Is there a gap in a chain of 3 species with biased exchange?

Each site of an infinite chain has the states |0⟩, |1⟩, |2⟩, and H = Σhᵢ, where hᵢ acts on 2 consecutive sites as P₁ + P₂ + P₃ + P₄, with orthogonal projectors on
P₁: |01⟩ − 3|10⟩
P₂: |02⟩ − 2|20⟩
P₃: |12⟩ − 3|21⟩
P₄: |11⟩
Bound Δ, the infimum of the positive spectrum over all finite defects and domain walls between zero-energy states.

All bounds are rounded outwards (lower ones down, upper ones up). The percentage after “at least” comes from the printed bounds, and is rounded down.

The moves conserve the counts N(1) and N(2). Up to period 3, the repeating patterns on which no term acts are 0 and 2.

Upper bounds. H maps a finite defect in such patterns only to other shapes and positions of it, and any positive level among these is at least Δ (z is the Bloch phase per step, tried at ±1). A search of hundreds of defects for low levels gave these examples:
- …000 1 000… only hops, in steps of 1. On it 10H = 10 − 3z − 3z⁻¹. At z = 1 this is 2/5.
- …000 2 000… only hops, in steps of 1. On it 5H = 5 − 2z − 2z⁻¹. At z = 1 this is 1/5.

On 3 sites, h₁+h₂ splits the strings on which it acts into connected classes:
001 010 100 (and 1 more with this spectrum): [[1,−3,0], [−3,10,−3], [0,−3,9]]/10, eigenvalues 0, 7/10, 13/10
002 020 200 (and 1 more with this spectrum): [[1,−2,0], [−2,5,−2], [0,−2,4]]/5, eigenvalues 0, 3/5, 7/5
011 101 110 (and 1 more with this spectrum): [[11,−3,0], [−3,10,−3], [0,−3,19]]/10, eigenvalues 7/10, 13/10, 2
012 021 102 120 201 210: [[2,−3,−3,0,0,0], [−3,11,0,0,−4,0], [−3,0,11,−4,0,0], [0,0,−4,9,0,−3], [0,−4,0,0,9,−3], [0,0,0,−3,−3,18]]/10, characteristic polynomial x(x − 2)(100x² − 200x + 83)², eigenvalues 0, (10 − √17)/10 (×2), (10 + √17)/10 (×2), 2
111: 2

Lower bounds. Let εₘ be the least nonzero level of m consecutive terms with open ends. Terms more than 1 apart commute, so their products are ≥ 0, and ‖h‖ ≤ 1. Squaring the block and adding its translates, as Knabe did, then gives Δ ≥ (mεₘ − 1)/(m − 1). A semidefinite program also finds a γ for which H² − γH splits into positive m-term pieces and positive distant products, so Δ ≥ γ.
m | largest matrix | εₘ ≥ | in the class of | Knabe | unknowns in the program | γ | seconds
2 | 6 | 0.5876 | 012 | 0.1752 | 4 | 0.199999 | 0.02
3 | 12 | 0.4246 | 0012 | 0.1369 | – | not run | <0.01
4 | 30 | 0.3462 | 00012 | 0.128 | – | not run | 0.01
5 | 90 | 0.3026 | 000012 | 0.128 | – | not run | 0.03
6 | 210 | 0.2760 | 0000012 | 0.1312 | – | not run | 0.1

A short certificate, checked exactly, is M = {h₁,h₂} + ΣᵢΣ_P aᵢ(P) Pᵢ ≥ 0, where h = ΣP:
projector | a₁, a₂ | 1 − Σa
P₁, P₄ | 1/2, 3/10 | 1/5
P₂ | 2/5, 2/5 | 1/5
P₃ | 1/3, 7/15 | 1/5
The anticommutators have total weight 1 at distance 1, as in H², and farther terms commute and have products ≥ 0. So the translates of M add up to at most H² − (1/5)H, and Δ ≥ 1/5. On each class of connected states on which a term acts, M is
001 010 100: [[3,−12,9], [−12,50,−42], [9,−42,45]]/100, characteristic polynomial x(5000x² − 4900x + 273), eigenvalues 0, 0.0593, 0.921
002 020 200 (and 1 more with this spectrum): [[2,−6,4], [−6,18,−12], [4,−12,8]]/25, eigenvalues 0 (×2), 28/25
011 101 110: [[55,−48,9], [−48,66,−66], [9,−66,257]]/100, characteristic polynomial (5x − 14)(5000x² − 4900x + 273), eigenvalues 0.0593, 0.921, 14/5
012 021 102 120 201 210: [[35,−69,−72,36,36,0], [−69,258,27,0,−168,36], [−72,27,267,−168,0,36], [36,0,−168,154,27,−183], [36,−168,0,27,153,−180], [0,36,36,−183,−180,657]]/300, eigenvalues 0, 0.00756, 0.0164, 1.19, 1.21, …
111: 14/5
112 121 211: [[224,−141,27], [−141,190,−201], [27,−201,720]]/300, eigenvalues 0.120, 1.00, 2.66
122 212 221: [[10,−39,27], [−39,158,−123], [27,−123,126]]/300, characteristic polynomial x(90000x² − 88200x + 5369), eigenvalues 0, 0.0652, 0.915

The certificate meets the last defect's level, so Δ = 1/5 exactly. The level ε₆ exceeds Δ by at least 38%.